Testing a 2-RDM bound against second-order perturbation theory: 8 electrons in 6 orbitals of [O=CH···H···NO]⁻ with H1 1.33 Å from C and 1.29 Å from N

The reacting complex [O=CH···H···NO]⁻, with H1 1.33 Å from C and 1.29 Å from N, in a straight line. Bond lengths in Å: N–O6 1.20. We keep 8 electrons in 6 localized RHF/6-31G* orbitals, and freeze the other 24. Filled in the mean field: 1 = σ(H1–N), 2 = sp(N), 3 = π(N–O6), 4 = σ(H1–C). Empty: 5 = π*(N–O6), 6 = σ*(C–H1–N).

H = Σ h_pq E_pq + ½ Σ (pq|rs)(E_pq E_rs − δ_qr E_ps), where E_pq = a_p†a_q + b_p†b_q, and a and b annihilate up and down electrons. Our bounds are for this finite model, defined by these rounded integrals, with h_pq = h_qp, (pq|rs) = (qp|rs) = (rs|pq) and all others zero. Repulsion integrals under 6 were replaced by their mean field. All energies are in millihartree.
h11 = −3780, h22 = −3503, h33 = −2999, h44 = −2638, h55 = −3085, h66 = −2360, h12 = −178, h14 = −163, h16 = −333, h24 = 11, h26 = −47, h35 = −450, h46 = 314
(11|11) = 775, (11|22) = 543, (11|33) = 423, (11|44) = 351, (11|55) = 544, (11|66) = 542, (22|22) = 781, (22|33) = 426, (22|44) = 235, (22|55) = 561, (22|66) = 368, (33|33) = 589, (33|44) = 216, (33|55) = 551, (33|66) = 301, (44|44) = 668, (44|55) = 239, (44|66) = 545, (55|55) = 621, (55|66) = 365, (66|66) = 624
(12|12) = 32, (13|13) = 19, (14|14) = 15, (15|15) = 46, (16|16) = 112, (23|23) = 22, (25|25) = 60, (26|26) = 16, (35|35) = 167, (46|46) = 115, (56|56) = 11
(11|12) = 25, (11|14) = 12, (11|16) = 110, (11|26) = 24, (11|35) = 128, (11|46) = −100, (22|12) = 13, (22|14) = −11, (22|16) = 125, (22|24) = 15, (22|26) = −15, (22|35) = 137, (22|46) = −59, (33|12) = −11, (33|16) = 73, (33|26) = −11, (33|35) = −75, (33|46) = −43, (44|14) = 7, (44|16) = −91, (44|24) = −16, (44|26) = 23, (44|35) = 29, (44|46) = 64, (55|12) = 10, (55|14) = −8, (55|16) = 116, (55|24) = 6, (55|35) = 37, (55|46) = −57, (66|12) = 7, (66|14) = 31, (66|16) = −49, (66|24) = −15, (66|26) = 30, (66|35) = 69, (66|46) = −56
(12|16) = 9, (12|26) = 18, (12|35) = 15, (13|15) = 28, (13|23) = 9, (13|25) = 16, (13|36) = 7, (13|56) = 12, (14|16) = −25, (14|46) = −32, (15|23) = 16, (15|25) = 29, (15|36) = 11, (15|56) = 20, (16|24) = 8, (16|26) = −8, (16|35) = 40, (23|25) = 35, (23|56) = 6, (25|56) = 12, (26|46) = −8, (35|46) = −16, (36|56) = 6

To see why a bound on the energy E of the lowest singlet is loose, we weaken the correlation. Let F = Σ ε_p n_p, where ε is the diagonal of the Fock matrix, and replace H by F + λ(H − F). Does the bound get the energy right to second order in λ, and which conditions make it do so? The variational 2-RDM (two-electron reduced density matrix) lower bound, or bootstrap, is a semidefinite program. Its unknowns are the one- and two-body moments (expectation values), and it minimizes ⟨H⟩ under conditions that the true state meets. The moments that it finds, the minimizer, need not be those of any state. They can be taken real, and averaged over spin rotations and the changes of orbitals' signs that leave H unchanged. We start with the sum rules ⟨N⟩ = 8, ⟨E_pq N⟩ = 8⟨E_pq⟩ and ⟨S²⟩ = 0, and with ⟨O†O⟩ ≥ 0 for every O that removes two electrons (the P condition), adds two (Q) or moves one (G). At each step we try further conditions, shortlist them by their results, and from that list keep the cheapest that gains at least three quarters as much as the best, as λ → 0 when we aim at weak coupling and otherwise at λ = 1. But if we aim at weak coupling and some get the second order right, we keep the cheapest of those.

For orbital 1, say, α1 = a1†a1, β1 = b1†b1, α1′ = 1 − α1, n1 = E11, m1 = 2 − n1, S1 is its spin, and z1, s1 and d1 project on zero, single and double occupation. A configuration lists the number of electrons in each orbital. The upper bound comes from a trial state, here the lowest singlet eigenvector, at −14481.746. Its main configurations, with their weights rounded down, are 222200 94.8%, 220220 3.5%, 222002 0.33%, 022202 0.27%, 202220 0.25%, 221210 0.23%. Numbers are computed in floating point unless they are called proved. Proved bounds are rounded outwards. Unproved energies and gains can be off by 1 in their last digit, as we round them so that they add up. Working uses the printed numbers, an expectation value given without working uses the unrounded moments, and a 0 may be a small number rounded.

The ε_p = h_pp + Σ_i [2(pp|ii) − (pi|pi)], summed over filled i, are −437, −368, −321, −381, 432 and 909. The mean-field determinant has ⟨H⟩ = −14427.
Second-order perturbation theory lowers the energy by λ² times the sum over excitations of a squared matrix element divided by the rise in F. That is 167²/1506 ≈ 18.52 for 33→55, 115²/2580 ≈ 5.13 for 44→66, 112²/2692 ≈ 4.66 for 11→66, 4(11² − 11·40 + 40²)/2099 ≈ 2.44 for 13→56, 60²/1600 ≈ 2.25 for 22→55, 46²/1738 ≈ 1.22 for 11→55, 2·29²/1669 ≈ 1.01 for 12→55, 4·16²/2043 ≈ 0.50 for 34→56 and 0.21 for the rest, which add up to 35.94.

At λ = 1, ½ and ¼, the lowest singlet's energy less the determinant's, divided by λ², is −54.746, −42.968 and −39.067. The gaps that P, Q and G leave, divided by λ², are 3.287, 1.762 and 1.498. Their limit as λ → 0 comes from another semidefinite program, for the first- and second-order changes in the moments, and is 1.357. It isn't zero, so P, Q and G get even the second-order energy wrong.

Step 1. We aim at weak coupling, and look at λ = ¼, with the lowest eigenvector there as the trial state. We show a few of the moments, rounded, in units of 10⁻⁵. We mostly pick ones that differ a lot from the trial state's, or that a test below depends on.
moment | meaning | trial state | minimizer
z1 | σ(H1–N) empty | 17 | 21
m4n5 | holes in σ(H1–C) times electrons in π*(N–O6) | 2 | 37
n5n6 | electrons in π*(N–O6) times electrons in σ*(C–H1–N) | 10 | 68
S1·S3 | spin correlation of σ(H1–N) and π(N–O6) | −2 | −4
S1·S5 | spin correlation of σ(H1–N) and π*(N–O6) | 2 | 4
E51² | a pair from σ(H1–N) to π*(N–O6) | −1382 | −1756
E51E63 | electrons from σ(H1–N) to π*(N–O6) and from π(N–O6) to σ*(C–H1–N) | 383 | 82
Against the trial state, the minimizer changes the terms of H that move no electrons by +0.095. Among the others, it saves most on moving two electrons from σ(H1–N) and π(N–O6) to π*(N–O6) and σ*(C–H1–N) (−0.063), then a pair from σ(H1–N) to π*(N–O6) (−0.043), then a pair from σ(H1–C) to σ*(C–H1–N) (−0.040).
With K = n5 + n6 electrons excited, ⟨K(K − 1)⟩/⟨K⟩ would be 1 for double excitations alone. It is 1.00 in the trial state and 1.38 in the minimizer, whose excitations come in larger bunches.

To leading order, a double excitation's probability is the square of its amplitude, the moment that moves two electrons from given filled to given empty spin orbitals. So the sum of those squares, divided by half the number of excited electrons, should be at most 1 to that order. It is 0.998 in the trial state and 1.040 in the minimizer, which gets more amplitude than it pays for in excited electrons.

To find the numbered tests, we scan thousands of simple inequalities at the minimizer, and pick a few that it breaks, favouring short ones with a large estimated gain.

(1) The spin of σ(H1–N) can't pair fully with sp(N), π(N–O6) and σ*(C–H1–N) at once. They have spin j ≤ 3/2, and its product with a spin ½ is at least −(j + 1)/2. So S1·(S2 + S3 + S6) ≥ −(5/4) s1.
⟨(5/4) s1 + S1·S2 + S1·S3 + S1·S6⟩ = (5/4)(5) + (−2) + (−4) + (−3) = −2.75, which is impossible. The trial state gives 4.5.

(2) The spin of π*(N–O6) can couple to σ(H1–N) only while that holds one electron, and S1·S5 is −¾ in a singlet and ¼ in a triplet. So S1·S5 ≤ ¼ s1.
⟨¼ s1 − S1·S5⟩ = ¼(5) − 4 = −2.75, which is impossible. The trial state gives 1.4.

Erdahl's T1 condition is ⟨O†O + OO†⟩ ≥ 0 for any sum O of products of three annihilators. The three-body terms cancel. T2 is like T1, but for products of a creator followed by two annihilators. T2′ extends T2 by letting each of its two squares add its own single annihilators, on any of the same orbitals, to O. Three sets in braces give the orbitals for each of O's three factors. Doublet or quartet limits O to that spin. We can ask that a few orbitals have a positive reduced density matrix, with only the electron numbers and spins that the other orbitals can complete. Its higher moments are new unknowns, shared with any other condition on those orbitals.
A condition's cost is its number of Lagrange multipliers: one for an equation or inequality, and r(r + 1)/2 for each spin block with r rows, which makes 2034 for P, Q and G.
Several candidates are chosen in advance, with each factor on all the filled or all the empty orbitals. They include two blocks of T2′ that we already expect, together, to get the second order right. To search for good orbitals for another condition, we estimate the gains of many choices at the λ that we look at, solve with up to three of the most promising, and list the best at that λ. Other candidates may just take the orbitals of a numbered test. In all we solve with 15 conditions, and list 12.
condition | cost | gap/λ² at 1 | at ½ | at ¼ | as λ → 0
density matrix of {1,5} | 15 | 3.287 | 1.707 | 1.438 | 1.298
T1 on {1,2,3,4}{5,6}{5,6} | 146 | 3.282 | 1.682 | 1.441 | 1.328
T2 on {1,2,3,4}†{5,6}{5,6} | 146 | 3.287 | 1.762 | 1.498 | 1.357
quartet T1 | 210 | 3.287 | 1.762 | 1.498 | 1.357
T2′ on {1,2,3,4}†{5,6}{5,6} | 416 | 3.021 | 1.102 | 0.648 | 0.410
density matrix of {1,2,3,6} | 507 | 2.448 | 0.837 | 0.560 | 0.479
quartet T2 on {1,2,3,6}†{1,4,5,6}{3,4,5,6} | 820 | 1.964 | 0.622 | 0.498 | 0.447
T2′ on {5,6}†{1,2,3,4}{1,2,3,4} | 1068 | 2.957 | 1.033 | 0.492 | 0.131
T2 on {1,4,5,6}†{3,5}{1,3,6} | 1200 | 2.264 | 0.794 | 0.523 | 0.401
T2′ on {1,3,6}†{1,5,6}{3,5,6} | 1446 | 2.522 | 0.838 | 0.658 | 0.621
T2′ on {1,2,3,4}†{5,6}{5,6} plus T2′ on {5,6}†{1,2,3,4}{1,2,3,4} | 1484 | 2.772 | 0.807 | 0.325 | 0.000
T2 on {1,2,3,4}†{1,2,3,4}{5,6} | 2608 | 2.312 | 0.662 | 0.314 | 0.203
The cheapest that gets the second order right, to these digits, is T2′ on {1,2,3,4}†{5,6}{5,6} plus T2′ on {5,6}†{1,2,3,4}{1,2,3,4}. We keep T2′ on {1,2,3,4}†{5,6}{5,6} plus T2′ on {5,6}†{1,2,3,4}{1,2,3,4}.

Step 2. We aim at full strength, and look at λ = 1. The unit is now 10⁻⁴.
moment | meaning | trial state | minimizer
d6 | σ*(C–H1–N) doubly occupied | 68 | 84
m1n5 | holes in σ(H1–N) times electrons in π*(N–O6) | 83 | 221
m1n6 | holes in σ(H1–N) times electrons in σ*(C–H1–N) | 152 | 250
n5n6 | electrons in π*(N–O6) times electrons in σ*(C–H1–N) | 44 | 230
E61 | an electron from σ(H1–N) to σ*(C–H1–N) | −231 | −240
Against the trial state, the minimizer changes the terms of H that move no electrons by +5.37. Among the others, it saves most on moving an electron from σ(H1–N) to σ*(C–H1–N) (−1.81), then a pair from σ(H1–N) to σ*(C–H1–N) (−1.26), then a pair from σ(H1–C) to σ*(C–H1–N) (−1.11).
⟨K(K − 1)⟩/⟨K⟩ is 1.32, against 1.01 in the trial state.

(3) W = S5·S6 − 3 S3·S6 vanishes unless σ*(C–H1–N) has an unpaired electron. If only orbital 5 has one too, W ≥ −¾, and if only 3 has, W ≥ −¾. If both have, W is −½ in the quartet and ½ ± ½√13 in the doublets. So, rounding down, W ≥ −(11/8) s6.
⟨(11/8) s6 + S5·S6 − 3 S3·S6⟩ = (11/8)(32) + (−21) − 3(16) = −25, which is impossible. The trial state gives 11.6.

(4) This tests the amplitude for moving a pair from σ(H1–N) to π(N–O6) with the T2 operators u = E36a1, v = E13a6 and w = E16a3, writing (u,v) for ⟨u†v + vu†⟩.
(u,u) = ⟨m1 − ½ m1m3 − ½ m1n6 + ½ m3n6 − 2 S3·S6⟩ = 154 − ½(112) − ½(250) + ½(127) − 2(16) = 4.5
(v,v) = ⟨m3 − ½ m1m3 + ½ m1n6 − ½ m3n6 − 2 S1·S3⟩ = 789 − ½(112) + ½(250) − ½(127) − 2(−19) = 832.5
(w,w) = ⟨m3 − ½ m1m3 + ½ m1n6 − ½ m3n6 − 2 S1·S6⟩ = 789 − ½(112) + ½(250) − ½(127) − 2(−17) = 828.5
(u,v) = ⟨−½ E31²⟩ = −½(166) = −83
(u,w) = ⟨−½ E31²⟩ = −½(166) = −83
(v,w) = ⟨−½ m3 + ¼ m1m3 − ¼ m1n6 + ¼ m3n6 + S1·S3 + S1·S6 − S3·S6⟩ = −½(789) + ¼(112) − ¼(250) + ¼(127) + (−19) + (−17) − 16 ≈ −449
For O = 5u + v + w, (O,O) = 25(4.5) + 832.5 + 828.5 + 10(−83) + 10(−83) + 2(−449) = −784.5, which is impossible. The trial state gives 325.

Braces limit O to some orbitals.
We solve with 10 conditions, and list 7.
condition | cost | gap/λ² at 1 | at ½ | at ¼ | as λ → 0
(4) with any coefficients | 6 | 2.658 | 0.756 | 0.311 | 0.000
(3) for every choice of orbitals | 120 | 2.723 | 0.782 | 0.316 | 0.000
density matrix of {1,3,5,6} | 507 | 1.155 | 0.263 | 0.089 | 0.000
T1 on {1,2,3,4}{1,2,3,4}{5,6} | 606 | 2.435 | 0.738 | 0.297 | 0.000
T2 on {5,6}†{1,2,3,4}{5,6} | 664 | 2.659 | 0.744 | 0.300 | 0.000
T1 on {1,6}{1,3,4,5,6}{2,3,4,5,6} | 1312 | 2.008 | 0.583 | 0.226 | 0.000
T2 on {1,3,5,6} | 2380 | 1.872 | 0.421 | 0.161 | 0.000
We keep the density matrix of {1,3,5,6}.

Step 3. We aim at full strength, and look at λ = 1. The unit is now 10⁻⁵.
moment | meaning | trial state | minimizer
z4 | σ(H1–C) empty | 347 | 374
m4n5 | holes in σ(H1–C) times electrons in π*(N–O6) | 111 | 708
n5n6 | electrons in π*(N–O6) times electrons in σ*(C–H1–N) | 438 | 1229
S4·S5 | spin correlation of σ(H1–C) and π*(N–O6) | 5 | −111
E61 | an electron from σ(H1–N) to σ*(C–H1–N) | −2308 | −2368
Against the trial state, the minimizer changes the terms of H that move no electrons by +2.80. Among the others, it saves most on moving an electron from σ(H1–N) to σ*(C–H1–N) (−0.81), then two electrons from π(N–O6) and σ(H1–C) to π*(N–O6) and σ*(C–H1–N) (−0.59), then an electron from σ(H1–N) to sp(N) (−0.45).

(5) This tests the amplitude for moving two electrons from σ(H1–C) and π*(N–O6) to π(N–O6) and σ*(C–H1–N) with the T2 operators u = b4†a4a5, v = b2†a2a5 and w = b4†a3a6.
(u,u) = ⟨α4β4′α5 + α4′β4α5′⟩ = ⟨½ m4 − z4 + ⅔ S4·S5⟩ = ½(937) − 374 + ⅔(−111) = 20.5
(v,v) = ⟨α2β2′α5 + α2′β2α5′⟩ = ⟨½ m2 − z2 + ⅔ S2·S5⟩ = ½(731) − 310 + ⅔(−49) ≈ 22.8
(w,w) = ⟨α3β4′α6 + α3′β4α6′⟩ = ⟨½ m3 − ¼ m3m4 − ¼ m3n6 + ¼ m4n6 + ⅓ S3·S4 + ⅓ S3·S6 + ⅓ S4·S6⟩ = ½(7767) − ¼(107) − ¼(458) + ¼(1778) + ⅓(−8) + ⅓(54) + ⅓(−33) ≈ 4191
(u,v) = ⟨−a2†b4†b2a4⟩ = ⟨⅔ S2·S4⟩ = ⅔(−11) ≈ −7.3
(u,w) = ⟨a3†a6†a5a4⟩ = ⟨⅙ E34E65 − ⅙ E64E35⟩ = ⅙(920) − ⅙(−1592) ≈ 419
(v,w) = 0
For O = 9u + 3v − w, (O,O) = 81(20.5) + 9(22.8) + 4191 + 54(−7.3) − 18(419) − 6(0) = −1879.5, which is impossible. The trial state gives 1776. Mixing in 1879.5/3655.5 ≈ 51% of the trial state would repair it, so alone it can close at most that much of the gap.

We solve with 6 conditions, and list 5.
condition | cost | gap/λ² at 1 | at ½ | at ¼ | as λ → 0
(5) alone | 1 | 1.135 | 0.262 | 0.089 | 0.000
T1 on {1,2,3,4}{1,2,3,4}{5,6} | 606 | 1.123 | 0.256 | 0.088 | 0.000
T2 on {5,6}†{1,2,3,4}{5,6} | 664 | 1.155 | 0.259 | 0.089 | 0.000
all of T1 | 2695 | 0.757 | 0.181 | 0.052 | 0.000
T2 on {1,2,3,4,6}†{4,6}{1,2,5,6} | 3480 | 0.887 | 0.215 | 0.073 | 0.000
We keep all of T1.

Step 4. We aim at full strength, and look at λ = 1.
moment | meaning | trial state | minimizer
z2 | sp(N) empty | 261 | 279
m2m4 | holes in sp(N) times holes in σ(H1–C) | 7 | 503
m4n5 | holes in σ(H1–C) times electrons in π*(N–O6) | 111 | 725
S2·S6 | spin correlation of sp(N) and σ*(C–H1–N) | −1 | 37
E61E53 | electrons from σ(H1–N) to σ*(C–H1–N) and from π(N–O6) to π*(N–O6) | −7624 | −8124
Against the trial state, the minimizer changes the terms of H that move no electrons by +1.60. Among the others, it saves most on moving two electrons from σ(H1–N) and π(N–O6) to π*(N–O6) and σ*(C–H1–N) (−0.42), then an electron from σ(H1–N) to σ*(C–H1–N) (−0.32), then a pair from σ(H1–C) to σ*(C–H1–N) (−0.28).

(6) The spin of σ*(C–H1–N) can couple to sp(N) only while that holds one electron. So S2·S6 ≤ ¼ s2.
⟨¼ s2 − S2·S6⟩ = ¼(82) − 37 = −16.5, which is impossible. The trial state gives 13.1.

(7) This tests the amplitude for moving a pair from sp(N) to π(N–O6) with the T2 operators u = b2†a3a4, v = b3†a2a4 and w = b4†a2a3.
(u,u) = ⟨β2′α3α4 + β2α3′α4′⟩ = ⟨½ m2 − ¼ m2m3 − ¼ m2m4 + ¼ m3m4 + ⅓ S2·S3 + ⅓ S2·S4 + ⅓ S3·S4⟩ = ½(639) − ¼(8) − ¼(503) + ¼(75) + ⅓(−5) + ⅓(−26) + ⅓(−7) ≈ 198
(v,v) = ⟨α2β3′α4 + α2′β3α4′⟩ = ⟨½ m3 − ¼ m2m3 + ¼ m2m4 − ¼ m3m4 + ⅓ S2·S3 + ⅓ S2·S4 + ⅓ S3·S4⟩ = ½(7789) − ¼(8) + ¼(503) − ¼(75) + ⅓(−5) + ⅓(−26) + ⅓(−7) ≈ 3987
(w,w) = ⟨α2α3β4′ + α2′α3′β4⟩ = ⟨½ m4 + ¼ m2m3 − ¼ m2m4 − ¼ m3m4 + ⅓ S2·S3 + ⅓ S2·S4 + ⅓ S3·S4⟩ = ½(837) + ¼(8) − ¼(503) − ¼(75) + ⅓(−5) + ⅓(−26) + ⅓(−7) ≈ 263
(u,v) = ⟨−a3†b3†b2a2⟩ = ⟨−½ E32²⟩ = −½(1937) = −968.5
(u,w) = ⟨a4†b4†b2a2⟩ = ⟨½ E42²⟩ = ½(145) = 72.5
(v,w) = ⟨−a4†b4†b3a3⟩ = ⟨−½ E43²⟩ = −½(16) = −8
For O = 4u + v − w, (O,O) = 16(198) + 3987 + 263 + 8(−968.5) − 8(72.5) − 2(−8) = −894, which is impossible. The trial state gives 1030. So alone it can close at most 894/1924 ≈ 46% of the gap.

condition | cost | gap/λ² at 1 | at ½ | at ¼ | as λ → 0
(7) alone | 1 | 0.736 | 0.179 | 0.052 | 0.000
(6) for every choice of orbitals | 30 | 0.743 | 0.181 | 0.052 | 0.000
T1 on {1,2,3,4}{5,6}{5,6} | 146 | 0.757 | 0.181 | 0.052 | 0.000
T1 on {1,2,3,4}{1,2,3,4}{5,6} | 606 | 0.757 | 0.181 | 0.052 | 0.000
T2 on {5,6}†{1,2,3,4}{5,6} | 664 | 0.747 | 0.172 | 0.049 | 0.000
quartet T2 | 4095 | 0.264 | 0.027 | 0.005 | 0.000
We keep quartet T2.

At λ = 1 the gap is now 0.264, and the error in the second-order energy has gone from 1.357 to 0.000. Leaving out each addition in turn would lose 0.000, 0.076, 0.088 and 0.493 at λ = 1. For comparison, P, Q and G would leave 1.993 with all of T1 at a cost of 2695, or 0.015 with all of T2′ at a cost of 30201.

For the conditions that we kept, the Lagrange multipliers write H as a constant plus terms with nonnegative expectation values (a sum-of-squares certificate, too long to print). Rounding them and the trial state, checking in exact arithmetic and rounding the result outwards proves −14482.010 ≤ E ≤ −14481.745.
Evaluating the certificate in the trial state shows where the remaining gap is, rounded so as to add up: 0.040 in Q, 0.084 in G, 0.003 in T2′ on {1,2,3,4}†{5,6}{5,6} plus T2′ on {5,6}†{1,2,3,4}{1,2,3,4}, 0.011 in the density matrix of {1,3,5,6}, 0.020 in all of T1 and 0.106 in quartet T2. The other condition has under 0.001.